A lower bound worked in full for H₃SiNH₂⁺, (3e, 3o)

The model geometry is Cs, with these bond lengths in Å: Si–N 1.85; N–H1 1.02; N–H2 1.02; Si–H3 1.47; Si–H4, Si–H5 1.48. Angles: H3–Si–N 105°, H4–Si–N 101°, H1–N–Si 125°, H2–N–Si 123°. Dihedrals: H4–Si–N–H1 122°, H3–Si–N–H1 0°, H2–N–Si–H3 180°. H is the Coulomb Hamiltonian of 3 electrons in the 3 natural orbitals of a ²A″ CASSCF/def2-SVP solution, with 11 inner orbitals (9 a′, 2 a″) kept full.

Orbitals (Cs labels; main atomic weights):
1 (a′): σ(Si–N); N 2p 54%, N 2s 23%
2 (a″): N 2p
3 (a′): σ*(Si–N); Si 3p 40%, Si 3s 14%, non-valence 25%

With E_pq = Σ_σ a†_pσ a_qσ, and leaving out the constant energy of the nuclei and inner orbitals, H = Σ h_pq E_pq + ½ Σ (pq|rs)(E_pq E_rs − δ_qr E_ps). The integrals below, rounded to whole millihartrees (mEh), define this finite model, whose lower bounds say nothing about the continuum. Those not related to them by permutation symmetry are zero.
h₁₁ = −2267, h₂₂ = −1948, h₃₃ = −1191, h₁₃ = −319
(11|11) = 717, (22|22) = 674, (33|33) = 621, (11|22) = 582, (11|33) = 641, (22|33) = 522
(12|12) = 56, (13|13) = 160, (23|23) = 25
(11|13) = 161, (12|23) = 27, (13|22) = 167, (13|33) = 120

Enclose its lowest doublet energy E by a trial state and a certificate short enough to check.

Energy bounds are rounded outwards (lower ones down, upper ones up), and floors on eigenvalues and the certificate's constant are rounded down. Gaps come from the printed energies.

The determinant Φ with occupations |210⟩ has E₀ = 2h₁₁ + h₂₂ + (11|11) + 2(11|22) − (12|12) = −4657. These orthogonal functions have its spin:
E₃₁²Φ/2, with coupling to Φ (13|13) = 160, lies −2h₁₁ + 2h₃₃ − (11|11) + (33|33) − 2(11|22) + 2(22|33) + (12|12) − (23|23) = 1967 above it
E₂₁E₃₂Φ, with squared norm 2 and coupling to Φ −h₁₃ − (11|13) + 2(12|23) − (13|22) = 45
On Φ and these, H − E₀ has the lower triangle [0; 160, 1967; 45, 5, 1919]. The coefficients 1, −0.08, −0.02 give E ≤ −4657 − 14.0276/1.0072 ≤ −4670.92. Full CI, which is numerically exact, gives E ≤ −4671.355, so the correlation energy E₀ − E is 14.355 mEh.

On 3 electrons, H is a sum over pairs of K = (h + h′)/2 + v, where h and h′ act on the pair's two electrons and v is their repulsion. A doublet has on average 1.5 singlet and 1.5 triplet pairs. Each costs at least K's lowest eigenvalue for its spin (the D condition). The normalized pair 11 has 2×(−2267)/2 + 717 = −1550.0, and 12 has (−2267 − 1948)/2 + 582 ± 56. Here are K's blocks, as rounded lower triangles, each with a floor on its eigenvalues that was proved by exact elimination.
Singlet 11, 13, 22, 33: [−1550.0; 2.1, −928.0; 56.0, 38.2, −1274.0; 160.0, −55.9, 25.0, −570.0] ≥ −1584.1
Singlet 12, 23: [−1469.5; 34.5, −1022.5] ≥ −1472.2
Triplet 12, 23: [−1581.5; 19.5, −1072.5] ≥ −1582.3
Triplet 13: −1248.0
So E ≥ −1.5×1584.1 − 1.5×1582.3 = −4749.6, a gap of 545% of the correlation energy.

Holes give the Q condition. The full shell has the Fock elements F₁₁ = −2267 + 717 + 2×582 − 56 + 2×641 − 160 = 680, F₂₂ = −1948 + 674 + 2×582 − 56 + 2×522 − 25 = 853, F₃₃ = −1191 + 621 + 2×641 − 160 + 2×522 − 25 = 1571 and F₁₃ = 269, and the energy tr(h + F) = −2302. Its 3 holes have −F for h and the same repulsion, and form 1.5 singlet and 1.5 triplet pairs.
Singlet 11, 13, 22, 33: [37.0; 37.5, −324.5; 56.0, 38.2, −179.0; 160.0, −20.5, 25.0, −950.0] ≥ −976.8
Singlet 12, 23: [−128.5; 59.5, −665.0] ≥ −671.6
Triplet 12, 23: [−240.5; −5.5, −715.0] ≥ −715.1
Triplet 13: −644.5
So E ≥ −2302 − 1.5×976.8 − 1.5×715.1 ≥ −4839.9, a gap of 1174%.

Subtracting squares first does better. Let γ_pq = ⟨E_pq⟩ and Γ_pq,rs = Σ_στ ⟨a†_pσ a†_qτ a_sτ a_rσ⟩ = Γ_qp,sr = Γ_rs,pq in a real state, so that ⟨H⟩ = Σ h_pq γ_pq + ½ Σ (pr|qs) Γ_pq,rs. ‖B‖² is ⟨B†B⟩ summed over any spin components, P†_pq = a†_p↑a†_q↓ + a†_q↑a†_p↓ (one term if p = q), and σ_pq = a†_p σ a_q with Pauli's matrices.
s₁ = ‖P†₁₂ + 0.07P†₂₃‖² = 2.0098 − γ₁₁ − 1.0049γ₂₂ − 0.0049γ₃₃ − 0.14γ₁₃ + Γ₁₂,₁₂ + Γ₁₂,₂₁ + 0.0049Γ₂₃,₂₃ + 0.0049Γ₂₃,₃₂ + 0.14Γ₁₂,₂₃ + 0.14Γ₁₂,₃₂
s₂ = ‖σ₁₃ − 0.08σ₃₁ − 0.04σ₂₂‖² = 0.0192γ₁₁ + 0.0048γ₂₂ + 3γ₃₃ − 2.0128Γ₁₃,₁₃ − 1.0064Γ₁₃,₃₁ − 0.0048Γ₂₂,₂₂ + 0.48Γ₁₁,₃₃ + 0.1472Γ₁₂,₂₃ + 0.0736Γ₁₂,₃₂
s₃ = ‖P†₁₃ + 0.67P†₂₂ + 0.25P†₁₁ + 0.02P†₃₃‖² = 2.5118 − 1.0625γ₁₁ − 0.4489γ₂₂ − 1.0004γ₃₃ − 0.54γ₁₃ + 0.03125Γ₁₁,₁₁ + Γ₁₃,₁₃ + Γ₁₃,₃₁ + 0.22445Γ₂₂,₂₂ + 0.0002Γ₃₃,₃₃ + 0.5Γ₁₁,₁₃ + 0.1675Γ₁₁,₂₂ + 0.005Γ₁₁,₃₃ + 1.34Γ₁₃,₂₂ + 0.04Γ₁₃,₃₃ + 0.0134Γ₂₂,₃₃
s₄ = ‖P†₁₁ + 0.84P†₂₂ − 0.81P†₁₃ + 0.08P†₃₃‖² = 3.0242 − 1.6561γ₁₁ − 0.7056γ₂₂ − 0.6625γ₃₃ + 1.7496γ₁₃ + 0.5Γ₁₁,₁₁ + 0.6561Γ₁₃,₁₃ + 0.6561Γ₁₃,₃₁ + 0.3528Γ₂₂,₂₂ + 0.0032Γ₃₃,₃₃ − 1.62Γ₁₁,₁₃ + 0.84Γ₁₁,₂₂ + 0.08Γ₁₁,₃₃ − 1.3608Γ₁₃,₂₂ − 0.1296Γ₁₃,₃₃ + 0.0672Γ₂₂,₃₃

In ⟨H⟩ − 32.3s₁ − 304.2s₂ − 152.1s₃ − 32.5s₄, these coefficients change:
constant: −2.0098×32.3 − 2.5118×152.1 − 3.0242×32.5 ≥ −545.25
γ₁₁: −2267 + 32.3 − 0.0192×304.2 + 1.0625×152.1 + 1.6561×32.5 ≈ −2025.11
γ₂₂: −1948 + 1.0049×32.3 − 0.0048×304.2 + 0.4489×152.1 + 0.7056×32.5 ≈ −1825.79
γ₃₃: −1191 + 0.0049×32.3 − 3×304.2 + 1.0004×152.1 + 0.6625×32.5 ≈ −1929.75
γ₁₃: −638 + 0.14×32.3 + 0.54×152.1 − 1.7496×32.5 ≈ −608.21
Γ₁₁,₁₁: 358.5 − 0.03125×152.1 − 0.5×32.5 ≈ 337.5
Γ₁₂,₁₂: 582 − 32.3 = 549.7
Γ₁₂,₂₁: 56 − 32.3 = 23.7
Γ₁₃,₁₃: 641 + 2.0128×304.2 − 152.1 − 0.6561×32.5 ≈ 1079.87
Γ₁₃,₃₁: 160 + 1.0064×304.2 − 152.1 − 0.6561×32.5 ≈ 292.72
Γ₂₂,₂₂: 337 + 0.0048×304.2 − 0.22445×152.1 − 0.3528×32.5 ≈ 292.86
Γ₂₃,₂₃: 522 − 0.0049×32.3 ≈ 521.84
Γ₂₃,₃₂: 25 − 0.0049×32.3 ≈ 24.84
Γ₃₃,₃₃: 310.5 − 0.0002×152.1 − 0.0032×32.5 ≈ 310.37
Γ₁₁,₁₃: 322 − 0.5×152.1 + 1.62×32.5 = 298.6
Γ₁₁,₂₂: 56 − 0.1675×152.1 − 0.84×32.5 ≈ 3.22
Γ₁₁,₃₃: 160 − 0.48×304.2 − 0.005×152.1 − 0.08×32.5 ≈ 10.62
Γ₁₂,₂₃: 54 − 0.14×32.3 − 0.1472×304.2 ≈ 4.7
Γ₁₂,₃₂: 334 − 0.14×32.3 − 0.0736×304.2 ≈ 307.09
Γ₁₃,₂₂: 54 − 1.34×152.1 + 1.3608×32.5 ≈ −105.59
Γ₁₃,₃₃: 240 − 0.04×152.1 + 0.1296×32.5 ≈ 238.13
Γ₂₂,₃₃: 25 − 0.0134×152.1 − 0.0672×32.5 ≈ 20.78
Sharing each, unrounded, among its equal moments gives new integrals, and a new K.
Singlet 11, 13, 22, 33: [−1350.12; −3.89, −604.84; 3.22, −74.66, −1240.08; 10.62, −46.65, 20.78, −1309.02] ≥ −1352.80
Singlet 12, 23: [−1352.05; 3.84, −1331.09] ≥ −1352.74
Triplet 12, 23: [−1399.45; 0.86, −1380.77] ≥ −1399.50
Triplet 13: at least −1190.29
So E ≥ −545.25 − 1.5×1352.80 − 1.5×1399.50 = −4673.70, a gap of 16%, and with the short trial state −4673.70 ≤ E ≤ −4670.92.

What each square buys, with the weights optimized afresh each time:
square | E ≥ with those up to it | E ≥ with all but it
s₁ | −4694.5 | −4697.7
s₂ | −4685.2 | −4684.8
s₃ | −4681.6 | −4684.7
s₄ | −4673.7 | −4681.6

A semidefinite program over all squares of aa, a†a† and a†a (DQG) certifies −4671.982 (a gap of 4.4%, in 0.04 s). Adding T1 and T2′, the sums of two squares of cubic operators whose three-electron terms cancel, gives −4671.356 (exact but for rounding).